Temple's inequality for hard-core bosons on a graph of six sites and ten bonds

The bonds ⟨ij⟩ are 1–2, 1–3, 2–3, 2–4, 2–5, 2–6, 3–4, 3–5, 3–6, 5–6. N bosons, at most one to a site, have H = Σ [V nᵢnⱼ − t(bᵢ†bⱼ + bⱼ†bᵢ)]. Enclose the lowest eigenvalue E₀ for
  (a) N = 4; t = 3; V = 2
  (b) N = 4; t = 1; V = 2
  (c) N = 4; t = 2 on 2–3, 5–6, 1 on 1–2, 1–3, 2–4, 3–4 and 3 elsewhere; V = −2 on 2–3 and 8 elsewhere

Bounds on energies and overlaps are rounded outwards (lower ones down, upper ones up). Percentages come from the rounded numbers as printed.

(a) No off-diagonal element is positive, so by Perron–Frobenius some ground state is nonnegative and has every symmetry. Up to the site permutations (1 4), (2 3) and (5 6), the amplitudes (with their weights) are ψ₁ on 111100 (1), ψ₂ on 111010 (4), ψ₃ on 110110 (4), ψ₄ on 110011 (4), ψ₅ on 100111 (1), ψ₆ on 011011 (1). The weight w counts the configurations that share an amplitude. H is symmetric for the squared norm Σ wψ², and ⟨H⟩ = Σ wψ(Hψ)/Σ wψ². On the amplitudes, H acts as
  (Hψ)₁ = 10ψ₁ − 12ψ₃
  (Hψ)₂ = 7ψ₂ − 6ψ₃ − 6ψ₄
  (Hψ)₃ = −3ψ₁ − 6ψ₂ − 3ψ₅
  (Hψ)₄ = −6ψ₂ + 5ψ₄ − 3ψ₅ − 3ψ₆
  (Hψ)₅ = −12ψ₃ − 12ψ₄ + 2ψ₅
  (Hψ)₆ = −12ψ₄ + 12ψ₆

Delete row and column 3. What is left maps (1, 1, 2, 3, 2) to (10, −5, −11, −18, 0), so none of its levels is below the smallest entry-by-entry ratio of the second vector to the first (Barta). By interlacing, the second level of these equations is at least β = −6. Then ⟨(H − E₀)(H − β)⟩ ≥ 0 gives E₀ ≥ ⟨H⟩ − σ²/(β − ⟨H⟩), for a state of variance σ² with ⟨H⟩ < β (Temple), while E₀ ≤ ⟨H⟩.

ψ = (1, 1, 2, 1, 3, 1) has Hψ = (−14, −11, −18, −13, −30, 0), and
  ⟨ψ|ψ⟩ = 1 + 4 + 16 + 4 + 9 + 1 = 35
  ⟨ψ|Hψ⟩ = −14 − 44 − 144 − 52 − 90 = −344
  ⟨Hψ|Hψ⟩ = 196 + 484 + 1296 + 676 + 900 = 3552
So ⟨H⟩ = −344/35 ≤ −9.8285 and σ² = 3552/35 − (344/35)² ≈ 4.8849. In terms of the three sums, Temple's bound is (β⟨ψ|Hψ⟩ − ⟨Hψ|Hψ⟩)/(β⟨ψ|ψ⟩ − ⟨ψ|Hψ⟩), so E₀ ≥ [−6·(−344) − 3552]/[−6·35 + 344] = −744/67 ≥ −11.1045.

ψ = (6, 6, 10, 6, 16, 3) has Hψ = (−60, −54, −102, −63, −160, −36), and
  ⟨ψ|ψ⟩ = 36 + 144 + 400 + 144 + 256 + 9 = 989
  ⟨ψ|Hψ⟩ = −360 − 1296 − 4080 − 1512 − 2560 − 108 = −9916
  ⟨Hψ|Hψ⟩ = 3600 + 11664 + 41616 + 15876 + 25600 + 1296 = 99652
So ⟨H⟩ = −9916/989 ≤ −10.0262 and σ² = 99652/989 − (9916/989)² ≈ 0.2339. Then E₀ ≥ [−6·(−9916) − 99652]/[−6·989 + 9916] ≥ −10.0844. This state's squared overlap with the ground state is at least (β − ⟨H⟩)/(β − E₀) (Eckart), and so by the lower bound at least 0.985.

Hence −10.0844 ≤ E₀ ≤ −10.0262, a gap of 0.48% of the trial energy's depth below the best unsymmetrized configuration (at 2). Numerically (uncertified) E₀ ≈ −10.0379, so the lower bound has 80% of the slack.

(b) Now
  (Hψ)₁ = 10ψ₁ − 4ψ₃
  (Hψ)₂ = 9ψ₂ − 2ψ₃ − 2ψ₄
  (Hψ)₃ = −ψ₁ − 2ψ₂ + 4ψ₃ − ψ₅
  (Hψ)₄ = −2ψ₂ + 7ψ₄ − ψ₅ − ψ₆
  (Hψ)₅ = −4ψ₃ − 4ψ₄ + 2ψ₅
  (Hψ)₆ = −4ψ₄ + 12ψ₆

Delete row and column 5. What is left maps (3, 2, 4, 2, 1) to (14, 6, 9, 9, 4), so β = 9/4.

ψ = (0, 0, 1, 1, 4, 0) has Hψ = (−4, −4, 0, 3, 0, −4), and
  ⟨ψ|ψ⟩ = 4 + 4 + 16 = 24
  ⟨ψ|Hψ⟩ = 12
  ⟨Hψ|Hψ⟩ = 16 + 64 + 36 + 16 = 132
So ⟨H⟩ = 12/24 = 1/2 = 0.5 and σ² = 132/24 − (12/24)² = 5.25. Then E₀ ≥ [(9/4)·12 − 132]/[(9/4)·24 − 12] = −5/2 = −2.5.

ψ = (2, 2, 5, 3, 16, 1) has Hψ = (0, 2, −2, 0, 0, 0), and
  ⟨ψ|ψ⟩ = 4 + 16 + 100 + 36 + 256 + 1 = 413
  ⟨ψ|Hψ⟩ = 16 − 40 = −24
  ⟨Hψ|Hψ⟩ = 16 + 16 = 32
So ⟨H⟩ = −24/413 ≤ −0.0581 and σ² = 32/413 − (24/413)² ≈ 0.0741. Then E₀ ≥ [(9/4)·(−24) − 32]/[(9/4)·413 + 24] = −344/3813 ≥ −0.0903. This state's squared overlap with the ground state is at least 0.986.

Hence −0.0903 ≤ E₀ ≤ −0.0581, a gap of 1.6% of the trial energy's depth below the best unsymmetrized configuration (at 2). Numerically E₀ ≈ −0.0676, so the lower bound has 70% of the slack.

(c) Now
  (Hψ)₁ = 30ψ₁ − 12ψ₃
  (Hψ)₂ = 28ψ₂ − 2ψ₃ − 6ψ₄
  (Hψ)₃ = −3ψ₁ − 2ψ₂ + 20ψ₃ − 3ψ₅
  (Hψ)₄ = −6ψ₂ + 30ψ₄ − ψ₅ − ψ₆
  (Hψ)₅ = −12ψ₃ − 4ψ₄ + 8ψ₅
  (Hψ)₆ = −4ψ₄ + 38ψ₆

Delete row and column 5. What is left maps (5, 2, 5, 1, 1) to (90, 40, 81, 17, 34), so β = 81/5.

ψ = (0, 0, 1, 0, 4, 0) has Hψ = (−12, −2, 8, −4, 20, 0), and
  ⟨ψ|ψ⟩ = 4 + 16 = 20
  ⟨ψ|Hψ⟩ = 32 + 80 = 112
  ⟨Hψ|Hψ⟩ = 144 + 16 + 256 + 64 + 400 = 880
So ⟨H⟩ = 112/20 = 28/5 = 5.6 and σ² = 880/20 − (112/20)² = 12.64. Then E₀ ≥ [(81/5)·112 − 880]/[(81/5)·20 − 112] = 1168/265 ≥ 4.4075.

ψ = (2, 1, 4, 1, 16, 0) has Hψ = (12, 14, 24, 8, 76, −4), and
  ⟨ψ|ψ⟩ = 4 + 4 + 64 + 4 + 256 = 332
  ⟨ψ|Hψ⟩ = 24 + 56 + 384 + 32 + 1216 = 1712
  ⟨Hψ|Hψ⟩ = 144 + 784 + 2304 + 256 + 5776 + 16 = 9280
So ⟨H⟩ = 1712/332 = 428/83 ≤ 5.1567 and σ² = 9280/332 − (1712/332)² ≈ 1.3610. Then E₀ ≥ [(81/5)·1712 − 9280]/[(81/5)·332 − 1712] ≥ 5.0333. This state's squared overlap with the ground state is at least 0.988.

Hence 5.0333 ≤ E₀ ≤ 5.1567, a gap of 4.3% of the trial energy's depth below the best unsymmetrized configuration (at 8). Numerically E₀ ≈ 5.0783, so the upper bound has 64% of the slack.